²³Na in the d5/2–s1/2 shell model with pairing and quadrupole forces

²³Na is modelled as three protons and four neutrons outside an inert ¹⁶O core, in the finite basis of the orbits 0d5/2 and 1s1/2 at ε = 0 and 0.9 MeV. They interact only through isovector pairing of time-reversed states, with G = 0.8 MeV (so that a J = 0 pair in one orbit gains (j + ½)G), and the force −0.2 MeV·(r₁r₂/b²)² P₂(cos θ₁₂) between distinct nucleons, for oscillator orbitals of length b. Bound the ground-state energy E, the lowest of 471 levels.

Bounds are rounded outwards (lower ones down, upper ones up). Gaps come from the printed numbers.

Diagonal elements of the interaction V, in MeV:
d5/2–d5/2, J = 0…5: −2.96, −0.37, −0.06, 0.23, 0.28, −0.20
d5/2–s1/2, J = 2, 3: 0.08, −0.40 (T = 0) and −0.08, 0.40 (T = 1)
s1/2–s1/2, J = 0, 1: −0.80, 0
Between J = 0 pairs in d5/2, s1/2, V ≈ [−2.96, −2.08; −2.08, −0.80].

Average over all determinants of protons (d5/2)³, neutrons (d5/2)⁴. Pair counts times means of the unrounded V, isospin 0 then 1, are 7·(−0.080) + 14·(−0.048) for d5/2–d5/2. With Σε = 0, this centroid gives E ≤ −1.23.

H is the sum over 21 pairs of V + (ε₁ + ε₂)/6, whose lowest eigenvalues, with their (J, T), are at least −4.146 (0, 1), −0.645 (3, 0), −0.614 (1, 0) and −0.400 (2, 1). So E ≥ 21·(−4.146) ≥ −87.07. By Sasaki's bound one pair state holds at most (7 − 1)/2 = 3 pairs, so filling the multiplets gives E ≥ 9·(−4.146) + 12·(−0.645) ≥ −45.06.

Minimizing ⟨H⟩ over two-body density matrices that obey necessary conditions gives a lower bound. Coupled to good angular momentum, the matrix has 16 entries, with ⟨T²⟩ ≥ 3/4. D, Q and G require ⟨O†O⟩ ≥ 0 for O = aa, a†a† and a†a, and T1 and T2 require ⟨O†O + OO†⟩ ≥ 0 for a†a†a† and a†a†a, in blocks labelled by the rank and isospin of O. Where a row's optimum clearly violates a block not yet imposed, one is named.
conditions | blocks, largest size | E ≥ | gap | violated eigenvalue | time
D | 8, 2 | −87.05 | 965% | G(1, 0): −2.2 | 10 ms
DQ | 16, 2 | −87.05 | 965% | G(1, 0): −2.2 | 20 ms
DG | 20, 3 | −14.80 | 68% | T2(5/2, 1/2): −0.17 | 30 ms
DQG | 28, 3 | −14.80 | 68% | T2(5/2, 1/2): −0.17 | 40 ms
+T1 | 40, 6 | −13.59 | 53% | T2(1/2, 1/2): −0.099 | 60 ms
+T2 | 55, 18 | −11.97 | 33% | – | 0.1 s
From above, Hartree–Fock (0.1 s) gives −5.31 and diagonalization (471 states, 30 ms) gives −9.29. So −11.97 ≤ E ≤ −9.29 MeV, with the lower bound from the +T2 row, whose own certificate isn't printed. Gaps to that upper bound are shares of 8.06 MeV, the trial state's gain below the centroid.

In the trial state, the DQG certificate's squares make up its gap of 5.51 MeV (G 78%, D 22%). Of its 12 G blocks, these matter most. Listed, from unrounded values, are the lowest eigenvalue at the DQ optimum, the MeV lost if the block is dropped, its squares' value in the trial state, and the main transitions in its leading square.
block | eigenvalue | loss | value | transitions
(3, 0) | −2.20 | 5.4 | 1.00 | 50% s1/2→d5/2, 29% d5/2→s1/2, 21% d5/2→d5/2
(1, 0) | −2.20 | 4.6 | 0.56 | 96% d5/2→d5/2
(2, 0) | −2.17 | 1.0 | 0.20 | 59% s1/2→d5/2, 41% d5/2→s1/2
(5, 0) | −2.20 | 0.67 | 0.72 | 100% d5/2→d5/2
(1, 1) | −0.44 | 0.46 | 0.64 | 57% d5/2→d5/2, 43% s1/2→s1/2
(3, 1) | −0.44 | 0.31 | 1.17 | 53% s1/2→d5/2, 27% d5/2→s1/2, 20% d5/2→d5/2

The orbits' occupations (uncertified), and the number of pairs in the fullest J = 0 isotriplet, with I the total spin:
optimum | d5/2 | s1/2 | pairs | ⟨I²⟩
DQ | 5.28 | 1.72 | 21.00 | −237.6
DQG | 5.73 | 1.27 | 3.16 | 0.0
+T1 | 6.03 | 0.97 | 3.13 | 0.0
+T2 | 6.00 | 1.00 | 3.00 | 0.4
Hartree–Fock | 6.27 | 0.73 | 1.23 | 16.2
diagonalization | 6.01 | 0.99 | 2.49 | 8.8
The +T2 optimum is still no state, as an odd number of nucleons has ⟨I²⟩ ≥ 3/4.

With ⟨H⟩ ≤ −9.29 added, the last rung proves that the lowest state has, on average, 3.93 to 6.97 nucleons in d5/2 and 0.03 to 3.07 in s1/2.